Bound states of a waveguide junction with three leads

· · · · ↑ ·
· A · · B C
D E F G H ·
↓ · · · ↓ ·

A to H are unit squares. Each arrow continues its row or column to infinity. With hard walls, bound the eigenvalues λₙ of −∇² below the continuum.

Bounds are rounded outwards (lower ones down, upper ones up). Gaps and binding energies come from the printed numbers.

The leads are 1 wide, so the continuum's edge is π² = 9.869604. Hersch's method gives each shared border its own number p, and adds p∫ψ² over that border to the energy on one side and −p∫ψ² on the other, which changes nothing in total. Each piece then separates into intervals with these Robin coefficients at their ends (∞ at walls), and λ₁ is at least the lowest piece's level. The table gives each interval's two coefficients and its ground state, with rounded constants and coordinates measured within the piece, and adds up the exact levels, each rounded down.

piece | x ends: ground state | y ends: ground state | level ≥
A | (∞, ∞): sin(πx) | (−1.9, ∞): sinh(1.80(1−y)) | 9.86 − 3.24 = 6.62
B | (∞, 1.9): sin(2.27x) | (0, 1.89): cos(1.06y) | 5.14 + 1.12 = 6.26
C | (−1.9, ∞): sinh(1.80(1−x)) | (∞, ∞): sin(πy) | −3.24 + 9.86 = 6.62
D | (∞, −0.6): sin(1.05x) | (1.89, ∞): sin(2.27(1−y)) | 1.10 + 5.13 = 6.23
E | (0.6, 0.7): cos(1.08x − 0.51) | (∞, 1.9): sin(2.27y) | 1.16 + 5.14 = 6.30
F | (−0.7, −1.7): cosh(1.88x − 0.39) | (∞, ∞): sin(πy) | −3.55 + 9.86 = 6.31
G | (1.7, −1.9): cosh(1.90x + 1.4) | (∞, ∞): sin(πy) | −3.63 + 9.86 = 6.23
H | (1.9, ∞): sin(2.27(1−x)) | (1.89, 0): cos(1.06(1−y)) | 5.14 + 1.12 = 6.26

The leads at B, D and H, with p = −1.89, have π² − 1.89² ≥ 6.29. So λ₁ ≥ 6.23.

Cutting off a lead 1.5 widths down with a Robin wall of coefficient κ leaves a tail that costs at least its threshold minus κ². So λₙ is at least the smaller of that and the cut region's n-th level, which finite elements bound by Lehmann–Goerisch. The same functions, with tails that decay at the rate κ, give upper bounds. Binding is the edge minus the upper bound.

n | κ | lower | upper | binding/edge | gap/binding
1 | 1.613 | 7.26581 | 7.26600 | 26.4% | 0.0073%
2 | 1.468 | 7.71115 | 7.71140 | 21.9% | 0.012%
3 | 0.8279 | 9.18363 | 9.18397 | 6.95% | 0.050%

Neumann cuts at the arrows' tails leave level 4 at or above 10.09, so exactly three levels lie below the edge. The maps give the trial probabilities in percent (uncertified), with the sign of ψ, or ± where both signs matter.

n = 1, with 9% in the leads:
 · <1  ·  · 37  6
<1 <1  1  8 39  ·

n = 2, with 5% in the leads:
  · +10   ·   ·  −1  <1
+21 +55  +8  <1  <1   ·

n = 3, with 30% in the leads:
  ·  <1   ·   · +27  +8
 +1  <1  −1 −11 −22   ·